The critical coupling of a confined well on the line

A particle on the line is kept in |x| < 1, with ψ = 0 at |x| = 1. It has H = p² − λv, with ħ = 1 and v = |x|(1 − |x|). Enclose the coupling λ₁ above which it has a negative level.

Bounds are rounded outwards (lower ones down, upper ones up), and β is rounded up. Gaps and percentages come from the rounded numbers as printed.

The lowest state f is even, so work on 0 < x < 1. The wall sets f(1) = 0. Let G invert f ↦ −f″; here Gxⁿ = (1 − xⁿ⁺²)/((n + 1)(n + 2)). Then 1/λ₁ is the top eigenvalue of the positive Birman–Schwinger operator K = Gv. The trace of K is (Gv)(0) = 1/6 − 1/12 = 1/12, so λ₁ ≥ 12.

For f > 0 and g = Kf, −g″ = vf, so Barta's inequality and the Rayleigh quotient of g give inf f/g ≤ λ₁ ≤ ∫vfg/∫vg². Integrals use ∫xⁿ = 1/(n + 1) with the weight.

With f = 1 − x², vf = x − x² − x³ + x⁴ and g = (1/60)h, where h = 4 − 10x³ + 5x⁴ + 3x⁵ − 2x⁶.
  (4 + 4x + 4x² − 6x³ − x⁴ + 2x⁵)(f/g − 43/3) = 8/3 + 8x/3 − 172x²/3 + 86x³ + 43x⁴/3 − 86x⁵/3 = (x − 2/5)²[x(1 − x)(559/15 + 86x/3) + 1161x/25 + 376/125] + 8(x − 13/25)² + 208/9375 ≥ 0
  ∫vfh = 2 − 4/3 − 1 − 6/5 + 5/2 + 8/7 − 5/2 + 4/9 + 1/2 − 2/11 = 2579/6930
  ∫vh² = 8 − 16/3 − 16 + 20 − 16/7 + 15/2 − 184/9 + 13/2 + 105/11 − 27/4 − 1/13 + 8/7 − 4/15 = 275897/180180
So λ₁ ≥ 43/3 > 14.33333 and λ₁ ≤ 60·(2579/6930)/(275897/180180) < 14.58240.

By the trace, K's other eigenvalues are at most 1/12 − 275897/4023240 ≤ 0.015 = β. This f has ∫vf² = 1/2 − 1/3 − 1/2 + 2/5 + 1/6 − 1/7 = 19/210, and Temple's inequality for K gives λ₁ ≥ (∫vfg − β∫vf²)/(∫vg² − β∫vfg) = (2579/415800 − 0.015·(19/210))/(275897/648648000 − 0.015·(2579/415800)) > 14.58109.

So 14.58109 ≤ λ₁ ≤ 14.58240, a gap of 0.0090% of λ₁ itself. Numerically (uncertified) λ₁ ≈ 14.582210. On the same scale the lower bounds 12.00000, 14.33333 and 14.58109 miss it by 18%, 1.7% and 0.0077%, and the upper by 0.0013%.